Choosing operators to bound the splitting between two spin states: one Si=S bond of the molecule C[SiH]=S with its C–Si bond stretched to 2.45 Å

The molecule CH₄SSi (SMILES C[SiH]=S), with its C–Si bond stretched from 1.89 to 2.45 Å. Bond lengths in Å: Si–S 1.98. We keep 4 electrons in 4 localized RHF/def2-SVP orbitals, and freeze the other 36. Filled in the mean field: 1 = σ(Si–S), 2 = π(Si–S). Empty: 3 = π*(Si–S), 4 = σ*(Si–S).

Let a_p and b_p remove an up and a down electron from orbital p, and E_pq = a_p†a_q + b_p†b_q. Then H = Σ h_pq E_pq + ½ Σ (pq|rs) (E_pq E_rs − δ_qr E_ps) is defined by these rounded integrals, with h_pq = h_qp and (pq|rs) = (qp|rs) = (rs|pq). Any others are set to zero. That can drop small repulsion integrals, apart from their mean field, which we add to h. With that and the rounding, this H is only a model of the active space. Energies are in millihartree.
h11 = −2057, h22 = −1514, h33 = −1135, h44 = −1144, h14 = 113, h23 = 104
(11|11) = 571, (11|22) = 402, (11|33) = 335, (11|44) = 439, (22|22) = 391, (22|33) = 303, (22|44) = 349, (33|33) = 335, (33|44) = 318, (44|44) = 386
(12|12) = 50, (13|13) = 15, (14|14) = 82, (23|23) = 70, (24|24) = 19, (34|34) = 23
(11|14) = −29, (11|23) = −19, (22|14) = −45, (22|23) = −59, (33|14) = 19, (33|23) = 22, (44|14) = −19, (44|23) = −15
(12|13) = 6, (12|24) = −6, (12|34) = 27, (13|24) = 15, (13|34) = 10, (14|23) = 57, (24|34) = 2

Let E₁ be the lowest energy of this finite-basis H for 4 electrons with total spin 0 (sector 1), and E₂ that for 4 electrons with total spin 1 (sector 2), in the same orbitals. To bound E₂ − E₁ we need both energies from both sides. ⟨H⟩ is linear in the moments γ_pq = ⟨E_pq⟩ and Γ(pq|rs) = ⟨E_pq E_rs⟩ − δ_qr γ_ps, the spin-free one- and two-electron reduced density matrices (RDMs). As H is real, we can take the state to be real, with γ_pq = γ_qp and Γ(pq|rs) = Γ(rs|pq) = Γ(qp|sr). Minimizing ⟨H⟩ over all values of the moments that meet a chosen set of necessary conditions is a semidefinite program, and gives a lower bound (the variational 2-RDM method, or bootstrap).

Our operators are the excitations E_pq, the triplet excitations M_pq = √6 b_p†a_q, the singlet pairs S_pq = b_q a_p + b_p a_q, the triplet pairs T_pq = √6 a_q a_p, the hole pairs S† and T†, and c_p = √2 a_p and c†. The square roots only clear fractions. Averaging a state over all directions of its spin leaves γ and Γ unchanged, so we always do so, for trial states too. Then γ and Γ determine the averages of our operators' products. Normal ordering gives
⟨E_pq†E_rs⟩ = δ_pr γ_qs + Γ(qp|rs)
⟨S_pq†S_rs⟩ = Γ(pr|qs) + Γ(ps|qr)
For holes, add 2δ_pq w_rs + 2δ_rs w_pq − δ_ps w_rq − δ_rq w_ps to each Γ(pq|rs), where w = δ − γ.

The N-representability conditions that we impose are:
- Sum rules, two for the number of electrons and one for the total spin: in sector 1, Σ γ_pp = 4, Σ_r Γ(pq|rr) = 3γ_pq and Σ_r Γ(pr|rq) = 0, and in sector 2, Σ γ_pp = 4, Σ_r Γ(pq|rr) = 3γ_pq and Σ Γ(pq|qp) = −4.
- Box bounds: 0 ≤ γ_pp ≤ 2, 0 ≤ Γ(pp|qq) ≤ 4, and any other γ is within ±1 and Γ within ±2.
- ⟨A†A⟩ ≥ 0 for each single operator A above.
- The square O†O has ⟨O†O⟩ ≥ 0 for every real combination O of the operators in a chosen basis, so that their moment matrix ⟨A†B⟩ is positive semidefinite. It has a block for each type of operator, and the constant 1 counts as type E. Complete blocks give the P (S, T), Q (S†, T†) and G (E, M) conditions.

This H is small enough to diagonalize, so we do that first. To make a trial state for each sector, we take the main kets of its exact lowest state, and optimize and round their amplitudes. Each trial state, which we don't normalize, gives an upper bound. In its kets, pq creates the singlet pair a_p†b_q† + a_q†b_p†, pp creates a_p†b_p†, and a lone p creates a_p†.
ψ₁ = 500|11 22⟩ − 72|11 33⟩ + 26|11 23⟩ − 25|22 44⟩ − 15|14 23⟩ + 11|12 34⟩ − 10|11 44⟩ + 6|14 33⟩ + 5|33 44⟩ − 4|22 33⟩
Its energy is U₁ ≈ −4695.859, and its correlation energy, counted from its first ket, is 24. The orbitals hold 1.99, 1.95, 0.05 and 0.01 electrons.

ψ₂ = 100|11 2 3⟩ − 6|14 2 3⟩ + 6|22 1 4⟩ − 5|44 2 3⟩ − 2|33 1 4⟩
Its energy is U₂ ≈ −4563.035, and its correlation energy, counted from the determinant of its most occupied natural orbitals, is 6.0. The orbitals hold 1.98, 1.00, 1.00 and 0.02 electrons. We also solve each sector with complete blocks beforehand, and use those bounds and the exact energies to decide when to stop.

Each sector's gap is its U minus its lower bound, a gain is a rise of that bound, and the window on E₂ − E₁ is the sum of the two gaps. We use one basis for both sectors. We start with these operators in the basis:
Complete blocks: M, S, T
The bounds are then −4735.5 and −4627.6.

At each step we look for single operators or groups of up to three that would rule out either sector's minimizer, and shortlist them by cheap estimates that use the trial states. We try each candidate by solving both sectors again, and keep the one that narrows the window most per operator. Those that we show or work through are picked afterwards: the winner, the best for each sector alone, and a sample that favours the better ones. We give each with the lowest eigenvalue that its block would have at each sector's minimizer. It can gain only where that is negative. Choices are made before rounding, and ties or very near ties are broken arbitrarily. Gains, losses and computed bounds follow from the rounded gaps, so a very small gain or loss shows as zero. Moments, matrix entries, weights and other diagnostics are each rounded from unrounded values, so they can disagree in the last digits, or show as zero when small. Numbers are computed in floating point unless they are called proved. Proved bounds are rounded outwards, and their differences come from the printed numbers. By the minimizer we mean the optimal moments, taken near their analytic centre if they aren't unique.

The dual solution is a certificate: it writes ⟨H⟩ as the bound plus nonnegative terms, such as weighted squares. A term's slack is its value in ψ, so the slacks add up to the gap and show where the bound, or ψ, falls short. In a tight certificate, an operator's square can therefore have a large weight only if the operator nearly annihilates ψ. A certificate's split into squares isn't unique, so squares that we quote in different places can come from different splits.

Step 1. The gaps are 39.6 and 64.6. We try 14 candidates, and show 9.
The minimizer in sector 2 has Γ(14|32) = −0.36 (0.00 in ψ₂; coefficient 114 in ⟨H⟩, counting every term with this moment) and Γ(11|23) = −0.67 (0.00 in ψ₂; coefficient −38 in ⟨H⟩). For A = E23, B = E14 and C = E11,
⟨A†A⟩ = γ33 + Γ(23|32) = 0
⟨A†B⟩ = Γ(14|32) = −0.36, ⟨B†B⟩ = γ44 + Γ(14|41) = 0.02
⟨A†C⟩ = Γ(11|23) = −0.67, ⟨B†C⟩ = γ14 + Γ(11|14) = 0.00, ⟨C†C⟩ = γ11 + Γ(11|11) = 3.65
So O = A + 0.8B + 0.2C has ⟨O†O⟩ = −0.69, against 0.10 in ψ₂.
add | eigenvalue in sector 1 | in sector 2 | gain in sector 1 | in sector 2
E11, E14, E23 | 0.060 | −0.41 | 0.0 | 12.6
E12, E13 | 0 | −0.42 | 0.0 | 3.0
E14, E23 | 0.063 | −0.34 | 0.0 | 11.5
E14, E23, E32 | −0.21 | −0.43 | 27.2 | 18.5
E14, E32 | −0.17 | −0.16 | 20.7 | 4.4
E14, E32, E41 | −0.22 | −0.27 | 27.1 | 11.4
S11†, S22† | 0.12 | −0.31 | 0.0 | 2.9
S11†, S22†, S44† | −0.000007 | −0.37 | 0.0 | 5.2
S22†, S23† | 0 | −0.49 | 0.0 | 3.2
We keep E14, E23 and E32. To see why E14 and E32 go together, note that E14|14 23⟩ = 2 E32|11 22⟩ and E14|12 34⟩ = −E32|11 22⟩. In ψ₁, |14 23⟩, |12 34⟩ and |11 22⟩ have amplitudes −15, 11 and 500, so they cancel in E14 + 0.082 E32. Its square averages to 0.0059 in ψ₁, against 0.019 for E14 alone. The new certificate in sector 1 has E32 in the square of E14 + 0.23 E23 + 0.17 E32, with weight 253, and its cross terms with E32 supply 85 of the coefficient 114 of Γ(14|23) in ⟨H⟩.

Step 2. The gaps are 12.35 and 46.1. We try 14 candidates, and show 6.
Sector 2. Terms with most slack, taking at most one from each block: the square of T34 − 0.26 T13 + 0.16 T24 − 0.12 T12 with weight 77 has 14; the square of M12 + 0.39 M34 − 0.37 M13 − 0.28 M24 + … with weight 35 has 8; the square of S44 − 0.54 S14 + 0.5 S33 + 0.18 S11 + … with weight 63 has 7.
The minimizer in sector 1 has Γ(14|14) = −0.23 (−0.10 in ψ₁; coefficient 82 in ⟨H⟩), Γ(14|23) = −0.25 (−0.16 in ψ₁; coefficient 114 in ⟨H⟩), γ11 = 1.97, γ22 = 1.92, γ44 = 0.031, Γ(14|32) = 0.03, Γ(14|41) = 0.003 and Γ(23|32) = 0.02. For O = E14 + 0.1 E32 + 0.1 E41,
⟨O†O⟩ = [γ44 + Γ(14|41)] + 0.01[γ22 + Γ(23|32)] + 0.01[γ11 + Γ(14|41)] + 0.2Γ(14|23) + 0.2Γ(14|14) + 0.02Γ(14|32) = 0.034 + 0.019 + 0.020 − 0.050 − 0.046 + 0.001 = −0.022, against 0.0073 in ψ₁.
add | eigenvalue 1 | eigenvalue 2 | gain 1 | gain 2
1, E22 | −0.022 | −0.24 | 2.59 | 30.0
E11, E22 | −0.022 | −0.53 | 2.47 | 28.7
E11, E33, E41 | −0.075 | −0.42 | 9.24 | 31.0
E33 | −0.014 | −0.15 | 1.70 | 15.4
E41 | −0.044 | −0.041 | 6.84 | 2.6
E44 | −0.0012 | −0.0070 | 0.17 | 0.4
We keep E33, which counts the electrons in π*(Si–S). The new certificate in sector 2 has E33 in the square of E14 + 0.38 E32 + 0.33 E33 + 0.27 E23, with weight 115.

Step 3. The gaps are 10.65 and 30.7. We try 13 candidates, and show 6.
Sector 1. The off-diagonal moments that lower the minimizer's energy most, relative to ψ₁, are Γ(14|14) = −0.23 (−0.10 in ψ₁; coefficient 82 in ⟨H⟩), Γ(14|23) = −0.24 (−0.16 in ψ₁; coefficient 114 in ⟨H⟩), Γ(14|22) = 0.08 (−0.01 in ψ₁; coefficient −90 in ⟨H⟩) and Γ(22|23) = 0.15 (0.10 in ψ₁; coefficient −118 in ⟨H⟩).
The minimizer in sector 2 has γ23 = −0.26 (0.00 in ψ₂; coefficient 208 in ⟨H⟩), γ33 = 0.93, Γ(23|32) = −0.89, Γ(23|33) = 0.00 and Γ(33|33) = 0.01. For O = E23 − 0.6 E33 + 0.7,
⟨O†O⟩ = [γ33 + Γ(23|32)] + 0.36[γ33 + Γ(33|33)] + 0.49 − 1.2Γ(23|33) + 1.4γ23 − 0.84γ33 = 0.04 + 0.34 + 0.49 + 0.00 − 0.36 − 0.78 = −0.27, against 0.013 in ψ₂.
add | eigenvalue 1 | eigenvalue 2 | gain 1 | gain 2
1 | −0.011 | −0.17 | 0.75 | 11.0
E21, E34 | −0.010 | 0 | 0.48 | 0.0
E41 | −0.045 | −0.057 | 6.96 | 7.2
E44 | −0.000024 | −0.0053 | 0.00 | 0.1
S11†, S22†, S44† | −0.018 | −0.45 | 0.62 | 9.6
S22†, S23† | −0.0041 | −0.58 | 0.05 | 8.4
We keep E41, which moves an electron from σ(Si–S) to σ*(Si–S).

Step 4. The gaps are 3.69 and 23.53. We try 11 candidates, and show 8.
Sector 2. Slack in each block or other part of the certificate, leaving out any that rounds to zero: single operators 2.4, E 3.8, M 10.4, S 6.5, T 0.4.
Sector 2. Terms with most slack: the square of M12 − 0.41 M13 + 0.33 M34 − 0.21 M24 + … with weight 42 has 6; the square of E14 + 0.23 E32 + 0.23 E33 + 0.13 E41 + … with weight 171 has 3.8.
The minimizer in sector 2 has Γ(12|12) = −0.20 (0.00 in ψ₂; coefficient 50 in ⟨H⟩) and γ22 = 1.08 (1.00 in ψ₂). For A = S11† and B = S22†,
⟨A†A⟩ = 4 − 4γ11 + 2Γ(11|11) = 0
⟨A†B⟩ = 2Γ(12|12) = −0.39, ⟨B†B⟩ = 4 − 4γ22 + 2Γ(22|22) = 0
So O = A + B has ⟨O†O⟩ = −0.78, against 0.011 in ψ₂.
add | eigenvalue 1 | eigenvalue 2 | gain 1 | gain 2
E11 | −0.014 | −0.40 | 0.58 | 8.48
E22 | −0.014 | −0.13 | 0.60 | 5.21
E44 | −0.000019 | −0.017 | 0.00 | 0.52
S11†, S22† | 0.016 | −0.39 | 0.00 | 7.21
S11†, S44† | −0.00066 | −0.055 | 0.00 | 2.01
S22†, S23† | −0.000084 | −0.58 | 0.00 | 8.51
S22†, S23†, S33† | −0.0028 | −0.75 | 0.02 | 8.58
T12†, T13† | 0.012 | −0.42 | 0.00 | 4.86
We keep E11, which counts the electrons in σ(Si–S). Note that E33|11 2 3⟩ = 0.5 E11|11 2 3⟩. So this ket of ψ₂ is annihilated by E33 − 0.5 E11. Its square averages to 0.006 in ψ₂, against 1.0 for E33 alone. The new certificate in sector 2 has E11 in the square of E14 + E33 − 0.81 E23 − 0.42 E11 + 0.14 E41 + …, with weight 20, and its cross terms with E11 supply −20 of the coefficient −58 of Γ(11|14) in ⟨H⟩.

Step 5. The gaps are 3.11 and 15.05. We try 11 candidates, and show 8.
The minimizer in sector 2 has Γ(12|12) = −0.17 (0.00 in ψ₂; coefficient 50 in ⟨H⟩), γ11 = 1.94, γ22 = 1.05, Γ(11|11) = 1.88 and Γ(22|22) = 0.10. For O = S11† + S22†,
⟨O†O⟩ = [4 − 4γ11 + 2Γ(11|11)] + [4 − 4γ22 + 2Γ(22|22)] + 4Γ(12|12) = 0.00 + 0.00 − 0.68 = −0.68, against 0.011 in ψ₂.
add | eigenvalue 1 | eigenvalue 2 | gain 1 | gain 2
1 | −0.00059 | −0.0050 | 0.06 | 0.42
E12, E21, E34 | −0.0076 | −0.033 | 0.59 | 3.77
E21, E31, E34 | −0.0083 | −0.0010 | 0.74 | 0.01
E21, E34 | −0.0058 | 0 | 0.40 | 0.00
E22, E44 | −0.0062 | −0.077 | 0.20 | 4.14
E44 | −0.00073 | −0.029 | 0.03 | 1.19
S11†, S22† | 0.020 | −0.34 | 0.00 | 6.36
S11†, S22†, S33† | −0.015 | −0.35 | 0.30 | 7.10
We keep S11† and S22†. Since S11† puts an electron into the nearly full σ(Si–S), it nearly annihilates ψ₂, and its square averages to only 0.010 there. The new certificate in sector 2 has S11† in the square of S22† + 0.67 S11†, with weight 18, and its cross terms with S11† supply 47 of the coefficient 50 of Γ(12|12) in ⟨H⟩.

Step 6. The gaps are 3.11 and 8.69. We try 13 candidates, and show 10.
The minimizer in sector 2 has γ22 = 1.026 (1.003 in ψ₂), γ23 = −0.028 (0.000 in ψ₂; coefficient 208 in ⟨H⟩), Γ(22|33) = 0.95 (1.00 in ψ₂), γ33 = 0.97, Γ(22|22) = 0.052, Γ(22|23) = 0.009 and Γ(23|32) = −0.95. For O = S22† − S23†,
⟨O†O⟩ = [4 − 4γ22 + 2Γ(22|22)] + [2 − γ22 − γ33 + Γ(22|33) + Γ(23|32)] − 2[2Γ(22|23) − 2γ23] = 0.000 + 0.004 − 0.148 = −0.144, against 0.002 in ψ₂.
add | eigenvalue 1 | eigenvalue 2 | gain 1 | gain 2
1 | −0.00059 | −0.0032 | 0.06 | 0.31
E21, E31, E34 | −0.0083 | −0.012 | 0.74 | 0.18
E21, E34 | −0.0058 | −0.0080 | 0.40 | 0.09
E22 | −0.0014 | −0.042 | 0.11 | 1.90
E44 | −0.00073 | −0.030 | 0.03 | 1.25
S23† | 0.0033 | −0.071 | 0.00 | 1.90
S33† | −0.015 | −0.10 | 0.30 | 0.74
S33†, S44† | −0.030 | −0.13 | 0.70 | 1.22
S44† | −0.00076 | −0.035 | 0.00 | 0.50
T14†, T23† | 0 | −0.00077 | 0.00 | 0.00
We keep E22, which counts the electrons in π(Si–S). The sum E22 + E33 counts the electrons in π(Si–S) and π*(Si–S) together, and that number fluctuates much less than its parts: its variance is 0 in ψ₂, against 0.0039 for E22 alone. The new certificate in sector 2 has E22 in the square of E14 − 0.59 E22 + 0.51 E11 − 0.26 E33 + 0.06 E41 + …, with weight 53, and its cross terms with E22 supply −67 of the coefficient −90 of Γ(14|22) in ⟨H⟩.

Step 7. The gaps are 2.995 and 6.79. We try 14 candidates, and show 7.
Sector 1. Terms with most slack: the square of M34 − 0.7 M12 + 0.3 M21 − 0.2 M13 + … with weight 38 has 0.9; the square of E14 + 0.34 E23 + 0.12 E32 + 0.1 E33 + … with weight 248 has 0.31.
Sector 2. Terms with most slack: the square of M14 + 0.24 M11 − 0.22 M44 − 0.11 M41 + … with weight 85 has 1.4; the square of E12 with weight 133 has 1.3; the square of S34 − 0.91 S24 + 0.05 S12 + … with weight 62 has 0.7.
Sector 2. Off the diagonal, the energy is lowered most by Γ(14|14) = −0.16 (−0.10 in ψ₂; coefficient 82 in ⟨H⟩), γ14 = −0.135 (−0.112 in ψ₂; coefficient 226 in ⟨H⟩) and γ23 = −0.011 (0.000 in ψ₂; coefficient 208 in ⟨H⟩).
The minimizer in sector 2 has γ22 = 1.0265 (1.003 in ψ₂), Γ(22|33) = 0.9622 (0.996 in ψ₂), γ33 = 0.9739, Γ(22|22) = 0.054 and Γ(33|33) = 0.005. For O = E22 + 0.95 E33 − 1.9,
⟨O†O⟩ = [γ22 + Γ(22|22)] + 0.9025[γ33 + Γ(33|33)] + 3.61 + 1.9Γ(22|33) − 3.8γ22 − 3.61γ33 = 1.0805 + 0.8835 + 3.6100 + 1.8282 − 3.9007 − 3.5158 = −0.0143, against 0.0025 in ψ₂.
add | eigenvalue 1 | eigenvalue 2 | gain 1 | gain 2
1 | −0.00078 | −0.0076 | 0.085 | 1.21
E12, E24, E34 | −0.0015 | −0.032 | 0.057 | 1.12
E21, E34 | −0.0052 | 0 | 0.329 | 0.00
S14† | 0.011 | −0.00065 | 0.000 | 0.00
S33† | −0.017 | −0.087 | 0.260 | 0.51
S33†, S44† | −0.032 | −0.10 | 0.635 | 0.68
S44† | 0.0008 | −0.0074 | 0.000 | 0.10
We keep the constant.

Step 8. The gaps are 2.910 and 5.58. We try 12 candidates, and show 8.
Sector 1. Slack by part: single operators 0.02, E 0.46, M 1.74, S 0.44, T 0.25.
Sector 2. Slack by part: single operators 1.9, E 0.6, M 1.5, S 1.5, S† 0.1.
The minimizer in sector 2 has Γ(13|42) = 0.032 (0.000 in ψ₂; coefficient 30 in ⟨H⟩), γ33 = 0.976 (0.997 in ψ₂), γ44 = 0.030, Γ(13|31) = −0.976 and Γ(24|42) = −0.024. For O = E13 − 0.9 E24,
⟨O†O⟩ = [γ33 + Γ(13|31)] + 0.81[γ44 + Γ(24|42)] − 1.8Γ(13|42) = 0.000 + 0.005 − 0.058 = −0.053, against 0.012 in ψ₂.
add | eigenvalue 1 | eigenvalue 2 | gain 1 | gain 2
E12, E13, E24 | −0.0039 | −0.037 | 0.183 | 0.68
E12, E34, E42 | 0 | −0.037 | 0.000 | 1.56
E12, E43 | −0.0065 | −0.0073 | 0.361 | 0.66
E13, E24 | −0.0036 | −0.029 | 0.160 | 0.60
S14† | 0.011 | −0.0037 | 0.000 | 0.05
S23† | 0.0046 | −0.0058 | 0.000 | 0.01
S33† | −0.018 | −0.078 | 0.227 | 0.42
S33†, S44† | −0.033 | −0.091 | 0.581 | 0.57
We keep S33†, which puts a singlet pair into π*(Si–S).

Step 9. The gaps are 2.683 and 5.16. We try 10 candidates, and show 6.
The minimizer in sector 2 has Γ(13|42) = 0.033 (0.000 in ψ₂; coefficient 30 in ⟨H⟩), γ33 = 0.977 (0.997 in ψ₂), γ44 = 0.030, Γ(13|31) = −0.977 and Γ(24|42) = −0.022. For O = E13 − 0.9 E24,
⟨O†O⟩ = [γ33 + Γ(13|31)] + 0.81[γ44 + Γ(24|42)] − 1.8Γ(13|42) = 0.000 + 0.006 − 0.059 = −0.053, against 0.012 in ψ₂.
add | eigenvalue 1 | eigenvalue 2 | gain 1 | gain 2
E12, E34, E42 | 0 | −0.036 | 0.000 | 1.52
E13, E24 | −0.0054 | −0.029 | 0.494 | 0.65
E13, E24, E42 | −0.0069 | −0.030 | 0.734 | 0.77
S12†, S24† | 0 | −0.015 | 0.000 | 0.81
S14† | −0.000054 | −0.0061 | 0.001 | 0.08
S44† | −0.016 | −0.010 | 0.354 | 0.15
We keep E13 and E24. Since E13 puts an electron into the nearly full σ(Si–S), it nearly annihilates ψ₂, and its square averages to only 0.0064 there. The new certificate in sector 2 has E13 in the square of E13 − 0.13 E24, with weight 92.

Step 10. The gaps are 2.189 and 4.51. We try 11 candidates, and show 8.
The minimizer in sector 1 has Γ(12|34) = −0.038 (−0.028 in ψ₁; coefficient 54 in ⟨H⟩). For A = E12, B = E43 and C = E42,
⟨A†A⟩ = γ22 + Γ(12|21) = 0.015
⟨A†B⟩ = Γ(12|34) = −0.038, ⟨B†B⟩ = γ33 + Γ(34|43) = 0.062
⟨A†C⟩ = Γ(12|24) = 0.02, ⟨B†C⟩ = γ23 + Γ(24|43) = 0.10, ⟨C†C⟩ = γ22 + Γ(24|42) = 1.92
So O = A + 0.6B − 0.04C has ⟨O†O⟩ = −0.012, against 0.0009 in ψ₁.
add | eigenvalue 1 | eigenvalue 2 | gain 1 | gain 2
E12 | −0.00047 | −0.017 | 0.021 | 0.16
E12, E42, E43 | −0.0088 | −0.023 | 0.865 | 1.95
E12, E43 | −0.0069 | −0.017 | 0.434 | 0.96
E21 | −0.00060 | −0.00014 | 0.042 | 0.00
E42 | −0.0023 | −0.0018 | 0.240 | 0.12
E43 | −0.000007 | −0.0057 | 0.001 | 0.35
S23† | −0.0030 | −0.021 | 0.019 | 0.01
S44† | −0.017 | −0.010 | 0.355 | 0.13
We keep E12, E42 and E43. Note that E12|14 2 3⟩ = −E42|11 2 3⟩. These kets have amplitudes −6 and 100 in ψ₂, so they cancel in E12 − 0.06 E42. Its square averages to 0.0064 in ψ₂, against 0.010 for E12 alone. The new certificate in sector 2 has E42 in the square of E12 − 0.38 E13 + 0.08 E43 − 0.08 E42 + …, with weight 108, and its cross terms with E42 supply 6.2 of the coefficient 30 of Γ(13|24) in ⟨H⟩.

Step 11. The gaps are 1.324 and 2.561. We try 8 candidates, and show 6.
Sector 1. Slack by part: E 0.61, M 0.23, S 0.13, S† 0.31, T 0.04.
Sector 1. Terms with most slack: the square of S22† + 0.87 S11† + 0.16 S33† with weight 18 has 0.32; the square of E14 + 0.48 E23 + 0.15 E32 + 0.23 + … with weight 247 has 0.24; the square of M12 − 0.75 M13 + 0.49 M43 + 0.47 M34 + … with weight 8.8 has 0.11.
Sector 2. Terms with most slack: the square of M14 − 0.16 M44 − 0.08 M41 − 0.06 M23 + … with weight 123 has 0.5; the square of S34 + 0.12 S24 + 0.09 S13 + 0.05 S12 with weight 107 has 0.42; the square of E12 + 0.17 E13 − 0.06 E42 + 0.06 E43 + … with weight 130 has 0.37.
The minimizer in sector 1 has Γ(14|14) = −0.118 (−0.099 in ψ₁; coefficient 82 in ⟨H⟩). For A = S11† and B = S44†,
⟨A†A⟩ = 4 − 4γ11 + 2Γ(11|11) = 0.0093
⟨A†B⟩ = 2Γ(14|14) = −0.236, ⟨B†B⟩ = 4 − 4γ44 + 2Γ(44|44) = 3.96
So O = A + 0.06B has ⟨O†O⟩ = −0.0048, against 0.00072 in ψ₁.
add | eigenvalue 1 | eigenvalue 2 | gain 1 | gain 2
E21 | −0.0013 | −0.0037 | 0.115 | 0.105
E21, E31, E34 | −0.0033 | −0.0056 | 0.277 | 0.276
E21, E34 | −0.0022 | −0.0053 | 0.164 | 0.189
E34 | −0.0013 | −0.0042 | 0.098 | 0.124
S23† | −0.0063 | −0.028 | 0.018 | 0.032
S44† | −0.018 | −0.010 | 0.587 | 0.093
We keep S44†, which puts a singlet pair into σ*(Si–S). Note that S11†|22 44⟩ = S44†|11 22⟩. These kets have amplitudes −25 and 500 in ψ₁, so they cancel in S11† + 0.05 S44†. Its square averages to 0.00033 in ψ₁, against 0.010 for S11† alone. The new certificate in sector 1 has S44† in the square of S11† + 0.29 S22† + 0.06 S44† + 0.05 S33†, with weight 53, and its cross terms with S44† supply 13 of the coefficient 82 of Γ(14|14) in ⟨H⟩.

With 17 operators added, the gaps are 0.737 and 2.468. We stop here, because little is left to gain in this way. Complete blocks would leave 0.537 and 2.180. This is what each of the earlier choices is now worth:
operators | loss in sector 1 if removed | in sector 2
E14, E23, E32 | 38.9 | 49.7
E33 | 0.160 | 0.488
E41 | 7.31 | 1.82
E11 | 0.054 | 0.014
S11†, S22† | 0.975 | 5.15
E22 | 0.093 | 1.13
1 | 0.098 | 0.89
S33† | 0.715 | 0.378
E13, E24 | 0.849 | 0.85
E12, E42, E43 | 1.097 | 1.91

The sum-of-squares certificate for the conditions that we chose, rounded to rational numbers and verified in exact arithmetic, proves E₁ ≥ −4696.597. These are some of its main squares:
weight | operator | slack
311 | E14 + 0.27 E23 + 0.12 E32 + 0.11 E33 + … | 0.16
67 | E23 − 0.39 E22 − 0.24 E33 + 0.99 + … | 0.11
33 | M14 + 0.61 M23 − 0.15 M33 − 0.1 M32 + … | 0.01
33 | E22 + 0.99 E33 − 0.03 E11 − 1.93 | 0.06

The sum-of-squares certificate for the conditions that we chose, rounded to rational numbers and verified in exact arithmetic, proves E₂ ≥ −4565.503. These are some of its main squares:
weight | operator | slack
142 | E14 + 0.32 E32 + 0.29 E23 + 0.25 E33 + … | 0.26
140 | S14 + 0.19 S23 − 0.13 S44 + 0.06 S11 + … | 0.01
132 | E12 − 0.06 E42 + 0.06 E43 + 0.03 E13 + … | 0.36
124 | M14 − 0.14 M44 − 0.08 M41 − 0.06 M23 + … | 0.46

With the trial states, we have proved −4696.597 ≤ E₁ ≤ −4695.859 and −4565.503 ≤ E₂ ≤ −4563.034, and so 130.356 ≤ E₂ − E₁ ≤ 133.563. In particular, sector 1 is the lower. This holds for this rounded H, and is not a bound for the real molecule. Our earlier diagonalization gave E₂ − E₁ ≈ 132.610.